Rydberg blockade on a 16-site fragment of the face-centred cubic lattice, at detuning Δ = 3

Among 16 atoms, the blockaded pairs are 1–2, 1–5, 1–6, 1–8, 2–5, 2–7, 2–8, 3–4, 3–5, 3–10, 3–13, 4–7, 4–10, 4–12, 4–13, 4–14, 5–7, 5–8, 5–13, 6–8, 7–13, 7–14, 9–11, 9–12, 9–15, 9–16, 10–12, 10–13, 10–15, 11–16, 12–14, 12–15, 12–16, 13–14, 15–16. No such pair may be doubly excited. In units of half the Rabi frequency, H = −Σ σˣᵢ − Δk on the allowed configurations, where k counts excited atoms and Δ = 3. Bound the lowest energy E₀.

Bounds, including those on Hψ/ψ, ⟨k⟩ and the cliques' levels, are rounded outwards (lower ones down, upper ones up) unless marked ≈. Widths come from the printed bounds.

Keeping the blockade only inside the cliques {1,2,5,8}, {3,4,10,13}, {6}, {7,14}, {9,12,15,16}, {11} enlarges the space, which can only lower the energy. Each clique is then a superatom whose drive grows as √size, with lowest level −(3 + √(9 + 4×4))/2 = −4, −(3 + √(9 + 4×2))/2 > −3.562 and −(3 + √(9 + 4×1))/2 > −3.303, so E₀ ≥ −3×4 − 3.562 − 2×3.303 = −22.168.

Off-diagonal elements are ≤ 0, so E₀ ≥ min Hψ/ψ for any ψ > 0 (Barta). The N(k) configurations with k excitations leave at most F(k) atoms free to be excited. Take ψ = 1.39ᵏ. Then Hψ/ψ (last column) is lowest for an excited set that leaves the most free:
k | N | such a set | its free atoms | F | −k/1.39 − 3k − 1.39F ≥
0 | 1 | {} | {1…16} | 16 | −22.24
1 | 16 | {6} | {2,3,4,5,7,9…16} | 13 | −21.79
2 | 85 | {2,6} | {3,4,9…16} | 10 | −21.34
3 | 176 | {2,6,11} | {3,4,10,12,13,14,15} | 7 | −20.89
4 | 129 | {2,3,6,14} | {9,11,15,16} | 4 | −20.44
5 | 28 | {2,3,6,11,14} | {15} | 1 | −19.99
6 | 1 | {2,3,6,11,14,15} | {} | 0 | −22.32
So this ψ gives E₀ ≥ −22.32. From above, ψ = 12ᵏ weights the rows by N×144ᵏ, mostly k = 5 (16.2%) and k = 6 (83.3%). The unrounded weights give ⟨k⟩ ≥ 5.827, so E₀ ≤ −(3 + 2/12)⟨k⟩ ≤ −18.45.

Now let ψ be any function of k. Barta gives E₀ ≥ −20.71 if every ratio r(k) = ψ(k+1)/ψ(k) has F(k)r(k) ≤ 20.71 − 3k − k/r(k−1). Rounding each down:
  r(0) = 20.71/16 → 1.294
  r(1) = (20.71 − 3 − 1/1.294)/13 → 1.302
  r(2) = (20.71 − 6 − 2/1.302)/10 → 1.317
  r(3) = (20.71 − 9 − 3/1.317)/7 → 1.347
  r(4) = (20.71 − 12 − 4/1.347)/4 → 1.435
  r(5) = (20.71 − 15 − 5/1.435)/1 → 2.225
and finally 20.71 − 18 − 6/2.225 ≈ 0.013 ≥ 0. This is a tridiagonal eigenproblem with squared off-diagonals (k+1)F(k) = 16, 26, 30, 28, 20, 6. Rayleigh's upper bound replaces F(k) by its mean (k+1)N(k+1)/N(k), giving 16, 2²×85/16 ≈ 21.3, 3²×176/85 ≈ 18.6, 4²×129/176 ≈ 11.7, 5²×28/129 ≈ 5.43, 6²×1/28 ≈ 1.29.

Or each excited atom brings its own factor:
atoms | neighbours | factor | true occupation ≈
6, 11 | 6: {1,8} | 2.51 | 0.91
1, 8, 9, 16 | 1: {2,5,6,8} | 0.51 | 0.001
2, 15 | 2: {1,5,7,8} | 2.39 | 0.91
3, 14 | 3: {4,5,10,13} | 2.47 | 0.91
7, 10 | 7: {2,4,5,13,14} | 0.72 | 0.001
4, 13 | 4: {3,7,10,12,13,14} | 0.34 | 0.001
5, 12 | 5: {1,2,3,7,8,13} | 0.79 | 0.001
Of the 436 configurations, none is worse than the first of these three:
  none excited, all free: −4×0.51 − 2×2.39 − 2×2.47 − 2×0.34 − 2×0.79 − 2×2.51 − 2×0.72 ≥ −20.480
  {2,3,6,11,14,15} excited, none free: −18 − 2/2.39 − 2/2.47 − 2/2.51 ≥ −20.444
  {2,6,11,12,13} excited, none free: −15 − 1/2.39 − 2/2.51 − 1/0.79 − 1/0.34 ≥ −20.423
So E₀ ≥ −20.480, against −22.32 with one factor.

Barta's and Rayleigh's bounds, each optimized separately, with parameters counted after symmetry and widths relative to the 1.8387 that driving provably gains below −18:
  ψ(k), from the two tridiagonal eigenvalues (6 parameters): [−20.7053, −18.5254], 119%
  a factor per excited atom (7 parameters): [−20.4442, −19.8373], 33%
  × a function of k (12 parameters): [−19.9492, −19.8378], 6.1%
  × a factor per free atom (18 parameters): [−19.8490, −19.8387], 0.56%
  × second-neighbour pair factors (29 parameters, 0.2 s): [−19.8438, −19.8387], 0.28%
  eigenvector (all 436 configurations): [−19.8388, −19.8387]

With 29 parameters, the ψ found by minimizing ⟨H⟩ has min Hψ/ψ ≈ −21.91, while Barta's best ψ has ⟨H⟩ ≈ −19.8371.

Eigenvectors also give E₀ ≥ −18.4823 at Δ = 2.75 and −21.2143 at 3.25. By concavity in Δ, the ground state's ⟨k⟩ lies between 4(19.8387 − 18.4823) = 5.4256 and 4(21.2143 − 19.8387) = 5.5024. So a measurement finds the one maximum independent set with probability ≥ ⟨k⟩ − 5 ≥ 0.4256 (numerically 0.58).